Forces and potentials from energy bounds for ¹A₁ and ³B₂ in HeH₄⁴⁺ (trigonal bipyramid, R = 2 bohr)

Two electrons move in the continuum around fixed nuclei: H(1) and H(2) are the poles of a trigonal bipyramid with every edge R, and He, H(3) and H(4) go round its equator, where R = 2. In atomic units Ĥ = h₁ + h₂ + 1/r₁₂, with h = −∇²/2 − 1/r_H(1) − 1/r_H(2) − 2/r_He − 1/r_H(3) − 1/r_H(4). Energies omit the nuclear repulsion, 5·1/2 + 4·2/2 + 1/3.266 ≈ 6.806. The point group is C2v, with H(1) at (0, 1.63, −0.19), He at (0, 0, 0.96) and H(3) at (1.00, 0, −0.77) and the others placed by symmetry. In each of the sectors ¹A₁ (totally symmetric) and ³B₂ (transforming like y), the levels are E₀ ≤ E₁ ≤ …, with each multiplet counted once. What does an enclosure of E₀ prove about the exact state?

Bounds are rounded outwards (lower ones and ρ down, upper ones up), and the factor 2λ + 2c − s is rounded up. Relative widths come from the printed numbers.

Certified lower bounds on the levels of h include −4.087 (1a₁), −3.056 (2a₁), −2.719 (1b₂), −2.151 (3a₁) and −1.748 (2b₂). Their sums bound the levels of Ĥ, as the repulsion is positive. Bazley's projection, 1/r₁₂ ≥ (Q r₁₂ Q)⁻¹ with Q spanned by the pairs of 37 orbitals, restores part of it:

sector | some low configurations without repulsion | Bazley's E₀ ≥ | Bazley's E₁ ≥
¹A₁ | (1a₁)² −8.174, 1a₁ 2a₁ −7.143, 1a₁ 3a₁ −6.238 | −7.246 | −6.377
³B₂ | 1a₁ 1b₂ −6.806, 1a₁ 2b₂ −5.835, 2a₁ 1b₂ −5.775 | −6.296 | −5.380

A normalized ψ of K correlated Gaussians has λ = ⟨Ĥ⟩ and r = (Ĥ − λ)ψ. Even with half its kinetic energy, h is certified to stay above −6.8. So with T the electrons' kinetic energy and any s > 0, Ĥ + c ≥ (T + s)/2 for c = 13.6 + s/2. Given ρ ≤ E₁ and μ ≥ ⟨r|(Ĥ + c)⁻¹|r⟩, the weighted Temple inequality bounds λ − E₀ by ε = μ(ρ + c)/(ρ − λ). Where Bazley's bound on E₀ is closer, ε is the distance to that. The part χ of ψ orthogonal to the exact state lies above ρ and has ⟨χ|Ĥ − E₀|χ⟩ ≤ ε, so ‖χ‖² ≤ b = ε/(ρ − λ) and ⟨χ|T|χ⟩ ≤ τ = 2ε + (2λ + 2c − s)b. By hydrogen's inequality ⟨χ|1/r|χ⟩ ≤ ‖χ‖‖∇χ‖, its 1/r₁₂ is at most √(bτ), and its Σ1/r over both electrons twice that. For an operator A ≥ 0, √⟨A⟩ obeys the triangle inequality, so the exact mean lies between the two values (√⟨ψ|A|ψ⟩ ± √⟨χ|A|χ⟩)², once the larger is divided by 1 − b. Each step is rounded outwards, with μ covering the rounding of λ, and each ± has one more unit in its last digit for the rounding of the root before it.

¹A₁ has ρ = −6.377, s = 2 and c = 14.6. Some smaller bases give:

K | λ | μ | ε | b | τ | √(T in ψ) ± √τ | exact T
16 | −7.193 | 0.0106 | 0.053 | 0.0650 | 0.940 | 1.624 ± 0.971 | [0.4, 7.3]
32 | −7.1976 | 0.00186 | 0.0187 | 0.0228 | 0.330 | 1.626 ± 0.576 | [1.1, 5.0]
64 | −7.19825 | 0.000274 | 0.00275 | 0.00335 | 0.0485 | 1.626 ± 0.222 | [1.9, 3.5]

At K = 128 (61 s), λ = −7.198343 and μ = 3.09×10⁻⁵. Rounding up, ε = 0.000310, b = 0.000310/0.821343 = 0.000378, τ = 2·0.000310 + 12.81·0.000378 = 0.00547 and √(bτ) = 0.00144.

A | mean in ψ | its root ± √(bound in χ) | exact mean | relative width
T | 2.64388 | 1.6260 ± 0.0741 | [2.40, 2.90] | 19%
1/r₁₂ | 0.82250 | 0.9069 ± 0.0381 | [0.75, 0.90] | 18%
Σ1/r_H(1) | 1.12157 | 1.0590 ± 0.0538 | [1.01, 1.24] | 21%
Σ1/r_He | 2.97624 | 1.7252 ± 0.0538 | [2.79, 3.17] | 13%
Σ1/r_H(3) | 1.23455 | 1.1111 ± 0.0538 | [1.11, 1.36] | 20%

³B₂ has ρ = −5.38, s = 5 and c = 16.1. Some smaller bases give:

K | λ | μ | ε | b | τ | √(T in ψ) ± √τ | exact T
16 | −6.2797 | 0.00668 | 0.0163 | 0.0182 | 0.300 | 1.657 ± 0.549 | [1.2, 5.0]
32 | −6.2827 | 0.00118 | 0.0133 | 0.0148 | 0.244 | 1.657 ± 0.495 | [1.3, 4.8]
64 | −6.28321 | 0.000201 | 0.00239 | 0.00265 | 0.0436 | 1.657 ± 0.210 | [2.0, 3.5]

At K = 128 (62 s), λ = −6.283285 and μ = 2.67×10⁻⁵. Rounding up, ε = 0.000317, b = 0.000317/0.903285 = 0.000351, τ = 2·0.000317 + 14.64·0.000351 = 0.00578 and √(bτ) = 0.00143.

A | mean in ψ | its root ± √(bound in χ) | exact mean | relative width
T | 2.74697 | 1.6574 ± 0.0762 | [2.50, 3.01] | 19%
1/r₁₂ | 0.49898 | 0.7064 ± 0.0380 | [0.44, 0.56] | 24%
Σ1/r_H(1) | 1.34379 | 1.1592 ± 0.0536 | [1.22, 1.48] | 19%
Σ1/r_He | 2.33089 | 1.5267 ± 0.0536 | [2.17, 2.50] | 14%
Σ1/r_H(3) | 1.08993 | 1.0440 ± 0.0536 | [0.98, 1.21] | 21%

The total energy E is E₀ ∈ [λ − ε, λ] plus the centres' own [6.8061, 6.8062]. The virial theorem gives the force on a uniform stretch, −R dE/dR = E + ⟨T⟩:

state | E | E + ⟨T⟩ | dE/dR | the frame tends to
¹A₁ | [−0.3926, −0.3921] | [2.0074, 2.5079] | [−1.26, −1.00] | expand
³B₂ | [0.5224, 0.5230] | [3.0224, 3.5330] | [−1.77, −1.51] | expand

The exact means are ordered (with overlapping ones in braces) as follows.
T: {¹A₁, ³B₂}
1/r₁₂: ³B₂ < ¹A₁
Σ1/r_H(1): {¹A₁, ³B₂}
Σ1/r_He: ³B₂ < ¹A₁
Σ1/r_H(3): {³B₂, ¹A₁}